The minimal polynomial of a compass model on a triangle with a tail

Each site has a spin ½ with Pauli matrices X, Y, Z, and a string is a product of these. Without writing a matrix, find the lowest eigenvalue E₀ of
  (a) H = 2X₁X₂ + 2Z₁Z₃ + 2Y₂Y₃ + 3X₃X₄
  (b) H = −X₁X₂ − Z₁Z₃ − Y₂Y₃ − 2X₃X₄
  (c) H = −Z₁Z₂ − 2X₁X₃ − Y₂Y₃ − 3Z₃Z₄

(a) In H², only commuting pairs leave cross terms:
  2(2X₁X₂)(3X₃X₄) = 12X₁X₂X₃X₄
Multiplying on,
  H² = 21 + 12X₁X₂X₃X₄
  H³ = 78X₁X₂ + 42Z₁Z₃ + 42Y₂Y₃ + 87X₃X₄ − 24Y₁X₂Y₃X₄ − 24X₁Z₂Z₃X₄
  H⁴ = 585 + 504X₁X₂X₃X₄

Try H⁴ = a + bH + cH² + dH³. Four of the coefficients require
  X₁X₂X₃X₄: 12c = 504
  Y₁X₂Y₃X₄: −24d = 0
  constant: a + 21c = 585
  X₁X₂: 2b + 78d = 0
The only solution is a = −297, b = 0, c = 42, d = 0, and it fits every string. No lower degree works, so the eigenvalues are exactly the roots of x⁴ − 42x² + 297 = (x − 3)(x + 3)(x² − 33). The lowest root is −√33 ≈ −5.7446.

Dividing out that root leaves q(x) = x³ − √33 x² − 9x + 9√33, with q(E₀) = −48√33, and the projector on the lowest level is
  q(H)/q(E₀) = (1/4)[1 − (5√33/33)X₁X₂ − (2√33/33)Z₁Z₃ − (2√33/33)Y₂Y₃ − (5√33/33)X₃X₄ + X₁X₂X₃X₄ + (2√33/33)Y₁X₂Y₃X₄ + (2√33/33)X₁Z₂Z₃X₄].
Its trace is 16·(1/4) = 4, the number of ground states, and each coefficient in the bracket is that string's mean over them. As a check, ⟨H⟩ = 2·(−5√33/33) + 2·(−2√33/33) + 2·(−2√33/33) + 3·(−5√33/33) = −√33.

(b) The cross terms are
  2(−X₁X₂)(−2X₃X₄) = 4X₁X₂X₃X₄
Multiplying on,
  H² = 7 + 4X₁X₂X₃X₄
  H³ = −15X₁X₂ − 7Z₁Z₃ − 7Y₂Y₃ − 18X₃X₄ + 4Y₁X₂Y₃X₄ + 4X₁Z₂Z₃X₄
  H⁴ = 65 + 56X₁X₂X₃X₄

Try H⁴ = a + bH + cH² + dH³. Four of the coefficients require
  X₁X₂X₃X₄: 4c = 56
  Y₁X₂Y₃X₄: 4d = 0
  constant: a + 7c = 65
  X₁X₂: −b − 15d = 0
The only solution is a = −33, b = 0, c = 14, d = 0, which fits every string and gives x⁴ − 14x² + 33 = (x² − 11)(x² − 3). The factor x² − 11 first vanishes at −√11 ≈ −3.32 and x² − 3 first vanishes at −√3 ≈ −1.73. The lowest root is −√11 ≈ −3.3166.

Now q(x) = x³ − √11 x² − 3x + 3√11, with q(E₀) = −16√11, and
  q(H)/q(E₀) = (1/4)[1 + (3√11/11)X₁X₂ + (√11/11)Z₁Z₃ + (√11/11)Y₂Y₃ + (3√11/11)X₃X₄ + X₁X₂X₃X₄ − (√11/11)Y₁X₂Y₃X₄ − (√11/11)X₁Z₂Z₃X₄].
Its trace is 16·(1/4) = 4. As a check, ⟨H⟩ = −3√11/11 − √11/11 − √11/11 − 2·(3√11/11) = −√11.

(c) The cross terms are
  2(−Z₁Z₂)(−3Z₃Z₄) = 6Z₁Z₂Z₃Z₄
Multiplying on,
  H² = 15 + 6Z₁Z₂Z₃Z₄
  H³ = −33Z₁Z₂ − 30X₁X₃ − 15Y₂Y₃ − 51Z₃Z₄ + 12Y₁Z₂Y₃Z₄ + 6Z₁X₂X₃Z₄
  H⁴ = 261 + 180Z₁Z₂Z₃Z₄

Try H⁴ = a + bH + cH² + dH³. Four of the coefficients require
  Z₁Z₂Z₃Z₄: 6c = 180
  Y₁Z₂Y₃Z₄: 12d = 0
  constant: a + 15c = 261
  Z₁Z₂: −b − 33d = 0
The only solution is a = −189, b = 0, c = 30, d = 0, which fits every string and gives x⁴ − 30x² + 189 = (x − 3)(x + 3)(x² − 21). The lowest root is −√21 ≈ −4.5826.

Now q(x) = x³ − √21 x² − 9x + 9√21, with q(E₀) = −24√21, and
  q(H)/q(E₀) = (1/4)[1 + (4√21/21)Z₁Z₂ + (2√21/21)X₁X₃ + (√21/21)Y₂Y₃ + (4√21/21)Z₃Z₄ + Z₁Z₂Z₃Z₄ − (2√21/21)Y₁Z₂Y₃Z₄ − (√21/21)Z₁X₂X₃Z₄].
Its trace is 16·(1/4) = 4. As a check, ⟨H⟩ = −4√21/21 − 2·(2√21/21) − √21/21 − 3·(4√21/21) = −√21.